Delsarte–Yudin bounds for 34 axes on ℝP² with the soft-core repulsion 1/(1 + (r/0.5)⁶)

N = 34 undirected axes in ℝ³ act as classical particles. Two at an angle θ have the distance r = sin θ. The energy E sums 1/(1 + (r/0.5)⁶) over all 561 pairs, and E₀ is its minimum. Particles may coincide.

Bounds are rounded outwards (lower ones down, upper ones up). Gaps and the slack on the trial come from the printed bounds, and shares of the slack are rounded so that they add up.

Write 1/(1 + (r/0.5)⁶) as f(t), with t = cos²θ. The zonal polynomials of ℝP² are P₁ = (3t − 1)/2, P₂ = (35t² − 30t + 3)/8, P₃ = (231t³ − 315t² + 105t − 5)/16, P₄ = (6435t⁴ − 12012t³ + 6930t² − 1260t + 35)/128, P₅ = (46189t⁵ − 109395t⁴ + 90090t³ − 30030t² + 3465t − 63)/256, … By the addition theorem, each structure factor S_k = 1 + (1/17) Σ_pairs P_k(t) is a sum of squares. For h = Σ c_k P_k,
E = 578 c₀ − 17 h(1) + Σ_pairs (f − h) + 17 Σ_(k≥1) c_k S_k,
so E₀ ≥ 578 c₀ − 17 h(1) if h ≤ f and c₁, c₂, … ≥ 0. Numerically f = 0.174 + 0.542 P₁ + 0.398 P₂ + 0.0927 P₃ − 0.0904 P₄ − 0.109 P₅ − 0.0496 P₆ + … The negative P₄ term rules out h = f.

Linear programs find h, and interval arithmetic proves h ≤ f. The dual optimum (uncertified) gives a particle w partners at each contact point t, and its first negative S_k shows the least degree worth trying next.
degree | t (w) with w ≥ 0.01 | f(t) | lower bound | next S_k ≤ −0.002 (k ≤ 30) | seconds
1 | 0.313 (33) | 0.046 | 25.8 | S₂ = −11 | 0.03
2 | 0 (14.6), 0.561 (18.4) | 0.015, 0.156 | 52.6 | S₃ = −8.7 | 0.04
3 | 0.063 (17.1), 0.533 (14.2), 1 (1.7) | 0.019, 0.133, 1 | 66.48 | S₆ = −3.9 | 0.05
6 | 0 (5.5), 0.105 (12.2), 0.537 (13.6), 1 (1.7) | 0.015, 0.021, 0.136, 1 | 66.78 | S₇ = −1.4 | 0.06
8 | 0.023 (10.4), 0.151 (7.3), 0.533 (13.5), 1 (1.8) | 0.016, 0.025, 0.133, 1 | 66.89 | S₁₀ = −0.87 | 0.06
11 | 0 (2.3), 0.035 (8.9), 0.159 (6.6), 0.534 (13.5), 1 (1.8) | 0.015, 0.017, 0.026, 0.134, 1 | 66.89 | S₁₅ = −2.0 | 0.07
15 | 0.014 (6.8), 0.055 (4.8), 0.162 (6.1), 0.533 (13.5), 1 (1.8) | 0.016, 0.018, 0.026, 0.133, 1 | 66.90 | S₂₃ = −0.22 | 0.07
23 | 0.013 (6.6), 0.05 (4.2), 0.076 (0.89), 0.162 (6), 0.533 (13.5), 1 (1.8) | 0.016, 0.018, 0.019, 0.026, 0.133, 1 | 66.90 | – | 0.1

The best of 300 descents puts the particles on 12 sites, to within r = 0.02: 10 sites holding 3 and 2 sites holding 2. Between sites t runs from 2×10⁻⁷ to 0.632. Its S_k start 0.0044, 0.011, 0.065, 6.7, 3.7, 1.5. Its verified energy gives 66.90 ≤ E₀ ≤ 68.01. Random positions average 97.51, so the correlation energy (the amount that the upper bound saves) is 29.50. Relative to the correlation energy, the gap is 143% at degree 1, 52% at 2, 5.2% at 3, 4.2% at 6, 3.8% at 8, 3.8% at 11, 3.8% at 15 and 3.8% at 23.

A short certificate is exactly
h = 0.14495 + 0.4365 P₁ + 0.3149 P₂ + 0.0981 P₃ + 0.0055 P₆,
with h ≤ f proved on 19 subintervals. It has h(1) = 0.99995 against f(1) = 1, so E₀ ≥ 66.78. Its slack on the trial is 1.23. From unrounded values, the S_k supply 27.3% of that, including S₁ (2.7%), S₂ (4.6%), S₃ (8.9%) and S₆ (11.1%). The table shares out the rest, assigning the trial's pairs to the nearest local minimum of f − h.
t | P₁, P₂, P₃, P₆ | f | h | pairs | share of slack
0 | −0.5, 0.375, −0.313, 0.226 | 0.01538 | 0.01537 | 163 | 2.0%
0.104 | −0.344, 0.032, 0.173, −0.132 | 0.02126 | 0.02125 | 120 | 13.7%
0.537 | 0.306, −0.377, −0.23, −0.177 | 0.13601 | 0.13600 | 246 | 56.9%
1 | 1, 1, 1, 1 | 1.00000 | 0.99995 | 32 | 0.1%

The same h gives E₀ ≥ 0.072475N² − 0.499975N for every N.
N | lower | trial's sites × occupancy | upper
32 | 58.21 | 9×3 + 2×2 + 1×1 | 59.61
33 | 62.42 | 7×3 + 6×2 | 63.86
34 | 66.78 | 10×3 + 2×2 | 68.01
35 | 71.28 | 2×4 + 9×3 | 72.70
36 | 75.92 | 3×4 + 8×3 | 77.44

Must particles come close? If all pairs have r ≥ r₀, h ≤ f is only needed there, and degree 30 gives E ≥ 66.94 for r₀ = 0.02, E ≥ 67.23 for r₀ = 0.05 and E ≥ 68.29 for r₀ = 0.1. The last exceeds the upper bound, so every ground state has a pair with r < 0.1.